Forces and potentials from energy bounds for ¹Σg⁺, ³Σu⁺ and ¹Σu⁺ in Ne₂¹⁸⁺ at R = 0.4 bohr

Two electrons move in the continuum around fixed nuclei: Ne(1) and Ne(2) are a distance R apart, where R = 0.4. In atomic units Ĥ = h₁ + h₂ + 1/r₁₂, with h = −∇²/2 − 10/r_Ne(1) − 10/r_Ne(2). Energies omit the nuclear repulsion, 100/0.4 = 250. The point group is D∞h, of whose rotations about the z axis only multiples of 45° are used to sort the states. In each of the sectors ¹Σg⁺ (totally symmetric), ³Σu⁺ (transforming like z) and ¹Σu⁺, the levels are E₀ ≤ E₁ ≤ …, with each multiplet counted once. What does an enclosure of E₀ prove about the exact state?

Bounds are rounded outwards (lower ones and ρ down, upper ones up), and the factor 2λ + 2c − s is rounded up. Relative widths come from the printed numbers.

Certified lower bounds on the levels of h include −79.625 (1σg), −69.577 (1σu), −28.854 (2σg) and −24.514 (2σu). Their sums bound the levels of Ĥ, as the repulsion is positive. Bazley's projection, 1/r₁₂ ≥ (Q r₁₂ Q)⁻¹ with Q spanned by the pairs of 36 orbitals, restores part of it:

sector | some low configurations without repulsion | Bazley's E₀ ≥ | Bazley's E₁ ≥
¹Σg⁺ | (1σg)² −159.250, (1σu)² −139.154, 1σg 2σg −108.479 | −155.169 | −134.972
³Σu⁺ | 1σg 1σu −149.202, 1σg 2σu −104.139, 1σu 2σg −98.431 | −146.651 | −102.341
¹Σu⁺ | 1σg 1σu −149.202, 1σg 2σu −104.139, 1σu 2σg −98.431 | −143.641 | −102.219

A normalized ψ of K correlated Gaussians has λ = ⟨Ĥ⟩ and r = (Ĥ − λ)ψ. Even with half its kinetic energy, h is certified to stay above −135. So with T the electrons' kinetic energy and any s > 0, Ĥ + c ≥ (T + s)/2 for c = 270 + s/2. Given ρ ≤ E₁ and μ ≥ ⟨r|(Ĥ + c)⁻¹|r⟩, the weighted Temple inequality bounds λ − E₀ by ε = μ(ρ + c)/(ρ − λ). Where Bazley's bound on E₀ is closer, ε is the distance to that. The part χ of ψ orthogonal to the exact state lies above ρ and has ⟨χ|Ĥ − E₀|χ⟩ ≤ ε, so ‖χ‖² ≤ b = ε/(ρ − λ) and ⟨χ|T|χ⟩ ≤ τ = 2ε + (2λ + 2c − s)b. By hydrogen's inequality ⟨χ|1/r|χ⟩ ≤ ‖χ‖‖∇χ‖, its 1/r₁₂ is at most √(bτ), and its Σ1/r over both electrons twice that. For an operator A ≥ 0, √⟨A⟩ obeys the triangle inequality, so the exact mean lies between the two values (√⟨ψ|A|ψ⟩ ± √⟨χ|A|χ⟩)², once the larger is divided by 1 − b. Each step is rounded outwards, with μ covering the rounding of λ, and each ± has one more unit in its last digit for the rounding of the root before it.

¹Σg⁺ has ρ = −134.98, s = 50 and c = 295. Some smaller bases give:

K | λ | μ | ε | b | τ | √(T in ψ) ± √τ | exact T
16 | −154.843 | 0.0730 | 0.326 | 0.0165 | 4.46 | 9.28 ± 2.13 | [51, 133]
32 | −154.8698 | 0.00604 | 0.0486 | 0.00245 | 0.662 | 9.283 ± 0.815 | [71, 103]
64 | −154.87199 | 0.000419 | 0.00338 | 0.000170 | 0.0460 | 9.283 ± 0.216 | [82.2, 90.3]

At K = 128 (9.3 s), λ = −154.872132 and μ = 3.21×10⁻⁵. Rounding up, ε = 0.000259, b = 0.000259/19.892132 = 1.31×10⁻⁵, τ = 2·0.000259 + 230.26·1.31×10⁻⁵ = 0.00354 and √(bτ) = 0.000216.

A | mean in ψ | its root ± √(bound in χ) | exact mean | relative width
T | 86.17553 | 9.2831 ± 0.0596 | [85.0, 87.3] | 2.7%
1/r₁₂ | 4.13006 | 2.0323 ± 0.0148 | [4.07, 4.20] | 3.1%
Σ1/r_Ne(1) | 12.25889 | 3.5013 ± 0.0209 | [12.11, 12.41] | 2.4%

³Σu⁺ has ρ = −102.35, s = 50 and c = 295. Some smaller bases give:

K | λ | μ | ε | b | τ | √(T in ψ) ± √τ | exact T
16 | −146.573 | 0.0256 | 0.078 | 0.00177 | 0.593 | 10.349 ± 0.772 | [91, 124]
32 | −146.5825 | 0.00246 | 0.0108 | 0.000245 | 0.0821 | 10.349 ± 0.288 | [101, 114]
64 | −146.583384 | 0.000113 | 0.000493 | 1.12×10⁻⁵ | 0.00376 | 10.3487 ± 0.0615 | [105.8, 108.4]

At K = 128 (9.1 s), λ = −146.5834180 and μ = 1.22×10⁻⁵. Rounding up, ε = 0.0000532, b = 0.0000532/44.2334180 = 1.21×10⁻⁶, τ = 2·0.0000532 + 246.84·1.21×10⁻⁶ = 0.000406 and √(bτ) = 2.22×10⁻⁵.

A | mean in ψ | its root ± √(bound in χ) | exact mean | relative width
T | 107.09460 | 10.3487 ± 0.0203 | [106.67, 107.52] | 0.79%
1/r₁₂ | 2.568216 | 1.60257 ± 0.00473 | [2.553, 2.584] | 1.2%
Σ1/r_Ne(1) | 12.812312 | 3.57943 ± 0.00668 | [12.764, 12.861] | 0.76%

¹Σu⁺ has ρ = −102.22, s = 50 and c = 295. Some smaller bases give:

K | λ | μ | ε | b | τ | √(T in ψ) ± √τ | exact T
16 | −142.881 | 0.0419 | 0.199 | 0.00490 | 1.65 | 10.10 ± 1.30 | [77, 131]
32 | −142.8972 | 0.00387 | 0.0184 | 0.000453 | 0.152 | 10.101 ± 0.391 | [94, 111]
64 | −142.89865 | 0.000229 | 0.00109 | 2.68×10⁻⁵ | 0.00900 | 10.1006 ± 0.0950 | [100.1, 104.0]

At K = 128 (8.6 s), λ = −142.898726 and μ = 2.52×10⁻⁵. Rounding up, ε = 0.000120, b = 0.000120/40.678726 = 2.95×10⁻⁶, τ = 2·0.000120 + 254.21·2.95×10⁻⁶ = 0.000990 and √(bτ) = 5.41×10⁻⁵.

A | mean in ψ | its root ± √(bound in χ) | exact mean | relative width
T | 102.02128 | 10.1006 ± 0.0316 | [101.3, 102.7] | 1.4%
1/r₁₂ | 6.121376 | 2.47414 ± 0.00737 | [6.084, 6.158] | 1.2%
Σ1/r_Ne(1) | 12.55207 | 3.5429 ± 0.0106 | [12.47, 12.63] | 1.3%

The total energy E is E₀ ∈ [λ − ε, λ] plus the centres' own 250. The virial theorem gives the force on a uniform stretch, −R dE/dR = E + ⟨T⟩:

state | E | E + ⟨T⟩ | dE/dR | the frame tends to
¹Σg⁺ | [95.1276, 95.1279] | [180.1276, 182.4279] | [−456.1, −450.3] | expand
³Σu⁺ | [103.4165, 103.4166] | [210.0865, 210.9366] | [−527.4, −525.2] | expand
¹Σu⁺ | [107.1011, 107.1013] | [208.4011, 209.8013] | [−524.6, −521.0] | expand

The exact means are ordered as follows.
T: ¹Σg⁺ < ¹Σu⁺ < ³Σu⁺
1/r₁₂: ³Σu⁺ < ¹Σg⁺ < ¹Σu⁺
Σ1/r_Ne(1): ¹Σg⁺ < ¹Σu⁺ < ³Σu⁺